Choosing moments to bound the energy of a 12-site piece of the square lattice in the Hubbard model

The sites, with one orbital each, lie on a square grid:

 1   2
 3   4   5   6
 7   8   9  10
        11  12

The 16 nearest-neighbour bonds are 1–2, 3–4–5–6, 7–8–9–10, 11–12, 1–3, 2–4, 3–7, 4–8, 5–9, 6–10, 9–11 and 10–12. The Hamiltonian is H = −t Σ hᵢⱼ + U Σ nᵢ↑nᵢ↓, where hᵢⱼ = Σσ (c†ᵢσ cⱼσ + h.c.) hops along a bond. Here t = 1 and U = 8, so energies are in units of t.

E₀ is the lowest energy of this finite lattice model with 10 electrons. Which of 11 families of constraints raise a lower bound on it most?

Bounds are rounded outwards (lower ones down, upper ones up), and in the table of candidates, shares between 1.5% and 2% are rounded down. Unless stated otherwise, gaps and percentages come from the printed numbers.

The one-electron levels are ±2.8962, ±2.1753, ±1.1260, ±1.1054, ±0.6247 and 0 (twice), so 10 free electrons close a shell below a gap of 0.6247, at a total of −15.86. With the interaction, the best determinant found, which breaks spin symmetry with |n↑ − n↓| up to 0.93, gives E₀ ≤ −5.938, and a Lanczos vector of spin 0 over 627,264 determinants gives E₀ ≤ −7.829. Their difference, 1.891, serves as the correlation energy.

A ground state makes the matrix ⟨A†B⟩ positive semidefinite for A, B in any list of operators, and has ⟨A†(Σnᵢ − 10)⟩ = 0, so the least ⟨H⟩ under these conditions is a lower bound. The first list has 1, cᵢσ, nᵢ, nᵢ↑nᵢ↓, cᵢ↑cᵢ↓, the spins Sᵢ and their adjoints. Averaging over spin rotations and the symmetry (1↔12, 2↔11, 3↔10, 4↔9, 5↔8, 6↔7) leaves 258 unknown moments, and the bound is −15.856, which up to rounding is no better than dropping the interaction. No state has the optimal moments found. They make site 6 empty, single and double with probabilities p₀ = 0.0004, p₁ = 0.9996 and p₂ = 0.0000, for which Cauchy–Schwarz limits √(⟨h₅₆⟩² + ⟨h₆,₁₀⟩²) to √(8p₁)(√p₀ + √p₂) = 0.06, yet they have √(1.113² + 1.328²) = 1.73.

At site 3 the equations of motion are
  [c₃↑, H] = −c₁↑ − c₄↑ − c₇↑ + 8n₃↓c₃↑,
  [n₃↓c₃↑, H] = 8n₃↓c₃↑ − (n₃↓c₁↑ − S⁻₃c₁↓ + c†₁↓c₃↑c₃↓) − (n₃↓c₄↑ − S⁻₃c₄↓ + c†₄↓c₃↑c₃↓) − (n₃↓c₇↑ − S⁻₃c₇↓ + c†₇↓c₃↑c₃↓).
They suggest some of these 11 candidates, each taken together with adjoints, spin-rotated images and i ↔ j:
- Hubbard operators: nᵢ↓cᵢ↑ on the 12 sites
- singlet pairs: cᵢ↑cⱼ↓ − cᵢ↓cⱼ↑ on the 16 bonds
- triplet pairs: cᵢ↑cⱼ↑ on the 16 bonds
- spin-dressed electrons: Sᶻᵢcⱼ↑ + S⁻ᵢcⱼ↓ on the 16 bonds
- charge-dressed electrons: nᵢcⱼ↑ on the 16 bonds
- pair-dressed holes: c†ⱼ↓cᵢ↑cᵢ↓ on the 16 bonds
- spin twists: Sᵢ×Sⱼ on the 16 bonds
- distant pair dressings: c†ₖ↓cᵢ↑cᵢ↓ on the 20 pairs i, k two bonds apart
- distant pairs: cᵢσ cₖσ′ on the 20 pairs i, k two bonds apart
- three-site density matrices: ρ ⪰ 0 on the 30 connected triples
- stationarity conditions: ⟨[H, A†B]⟩ = 0, true of any eigenstate, for A and B of the form cᵢ↑ or nᵢ↓cᵢ↑

Each round tries every candidate left. The table gives the share of the remaining gap that it closes, and the best is kept. A row ends when its family is kept, and too large means over 3500 moments. Nothing tried in round 6 reaches 2%, so we stop there. Figures for sets whose bounds aren't printed use unrounded values.

candidate | round 1 | round 2 | round 3 | round 4 | round 5 | round 6
Hubbard operators | 68%
singlet pairs | 15% | 0% | 0% | 0.1% | 1% | 1%
triplet pairs | 0% | 0% | 0% | 0% | 0% | 0%
spin-dressed electrons | 0% | 50%
charge-dressed electrons | 17% | 16% | 6% | 7% | too large | too large
pair-dressed holes | 33% | 1% | 1% | 5% | too large | too large
spin twists | 0% | 0% | 0.1% | 0% | 0% | 0%
distant pair dressings | 1.6% | 5% | 6% | 9%
distant pairs | 0% | 0% | 1% | 0% | 0.1% | 0.1%
three-site density matrices | 60% | 39% | 18%
stationarity conditions | 0% | 0.3% | 1% | 3% | 3%

round | added | moments | largest block | seconds for the kept set | E₀ ≥ | gap/correlation energy
1 | Hubbard operators | 360 | 12 | 0.09 | −10.364 | 134%
2 | spin-dressed electrons | 913 | 28 | 0.8 | −9.086 | 66%
3 | three-site density matrices | 1768 | 28 | 3.0 | −8.865 | 55%
4 | distant pair dressings | 2885 | 48 | 11 | −8.774 | 50%
5 | stationarity conditions | 2954 | 48 | 12 | −8.742 | 48%

The spin-dressed electrons work together with the Hubbard operators: they raise the bound by under 0.001 in round 1, but by 1.278 in round 2. Once the Hubbard operators are in, the gain from three-site density matrices falls from 4.780 to 0.992. Leaving one family out of the final set multiplies its gap by 1.92 (Hubbard operators), 1.50 (spin-dressed electrons), 1.28 (three-site density matrices), 1.10 (distant pair dressings) and 1.04 (stationarity conditions).

Here are some uncertified moments of the optima found, beside the symmetry-averaged trial state's. Spin correlations are left out where the energy needn't fix them yet.

moment | round 1 | round 2 | round 5 | trial state
⟨n₁⟩ | 0.839 | 0.856 | 0.867 | 0.883
⟨n₂⟩ | 0.850 | 0.859 | 0.868 | 0.886
⟨n₃⟩ | 0.837 | 0.826 | 0.820 | 0.854
⟨n₄⟩ | 0.825 | 0.792 | 0.784 | 0.741
⟨n₅⟩ | 0.813 | 0.814 | 0.809 | 0.770
⟨n₁↑n₁↓⟩ | 0.017 | 0.023 | 0.023 | 0.025
⟨n₂↑n₂↓⟩ | 0.017 | 0.022 | 0.022 | 0.027
⟨n₃↑n₃↓⟩ | 0.021 | 0.028 | 0.030 | 0.034
⟨n₄↑n₄↓⟩ | 0.023 | 0.030 | 0.030 | 0.032
⟨n₅↑n₅↓⟩ | 0.020 | 0.026 | 0.026 | 0.029
⟨h₁₂⟩ | 0.923 | 0.803 | 0.727 | 0.731
⟨h₁₃⟩ | 0.798 | 0.773 | 0.742 | 0.641
⟨h₂₄⟩ | 0.743 | 0.714 | 0.699 | 0.669
⟨h₃₄⟩ | 0.606 | 0.568 | 0.547 | 0.458
⟨h₃₇⟩ | 0.812 | 0.785 | 0.806 | 0.776
⟨S₁·S₂⟩ | – | −0.350 | −0.293 | −0.355
⟨S₁·S₃⟩ | – | −0.279 | −0.256 | −0.242
⟨S₂·S₄⟩ | – | −0.220 | −0.211 | −0.178
⟨S₃·S₄⟩ | – | −0.169 | −0.135 | −0.080

The mean occupations per one-electron orbital, each rounded on its own, are:

level | round 1 | round 2 | round 5 | trial state
−2.8962 | 1.810 | 1.753 | 1.719 | 1.713
−2.1753 | 1.712 | 1.685 | 1.651 | 1.639
−1.1260 | 1.418 | 1.508 | 1.505 | 1.522
−1.1054 | 1.412 | 1.498 | 1.487 | 1.461
−0.6247 | 1.177 | 1.211 | 1.304 | 1.368
0.0000 | 0.818 | 0.636 | 0.614 | 0.400
0.6247 | 0.548 | 0.358 | 0.315 | 0.389
1.1054 | 0.210 | 0.231 | 0.236 | 0.318
1.1260 | 0.076 | 0.249 | 0.241 | 0.363
2.1753 | 0.0001 | 0.136 | 0.186 | 0.248
2.8962 | 0.0004 | 0.101 | 0.128 | 0.180

With the multipliers checked in interval arithmetic, the families kept give −8.742 ≤ E₀ ≤ −7.829. For other values of U, here is the bracket with the first list and Hubbard operators, and the share of it that one more family closes.

U | −8 | −2 | 1 | 2 | 4 | 16
E₀ ≤ | −44.507 | −20.856 | −13.932 | −12.353 | −10.093 | −6.290
E₀ ≥ | −45.954 | −21.544 | −14.181 | −13.097 | −11.740 | −9.279
singlet pairs | 0% | 0% | 0% | 0% | 0% | 0%
triplet pairs | 0% | 0% | 0% | 0% | 0% | 0%
spin-dressed electrons | 11% | 17% | 49% | 50% | 49% | 52%
charge-dressed electrons | 22% | 19% | 15% | 12% | 12% | 22%
pair-dressed holes | 11% | 6% | 4% | 2% | 2% | 1%
spin twists | 0% | 0% | 0% | 0% | 0% | 0%
distant pair dressings | 8% | 15% | 18% | 13% | 8% | 3%
distant pairs | 0% | 0% | 0% | 0% | 0% | 0%
three-site density matrices | 15% | 4% | 15% | 24% | 31% | 48%
stationarity conditions | 0.4% | 0.2% | <0.1% | <0.1% | 0.1% | 0.3%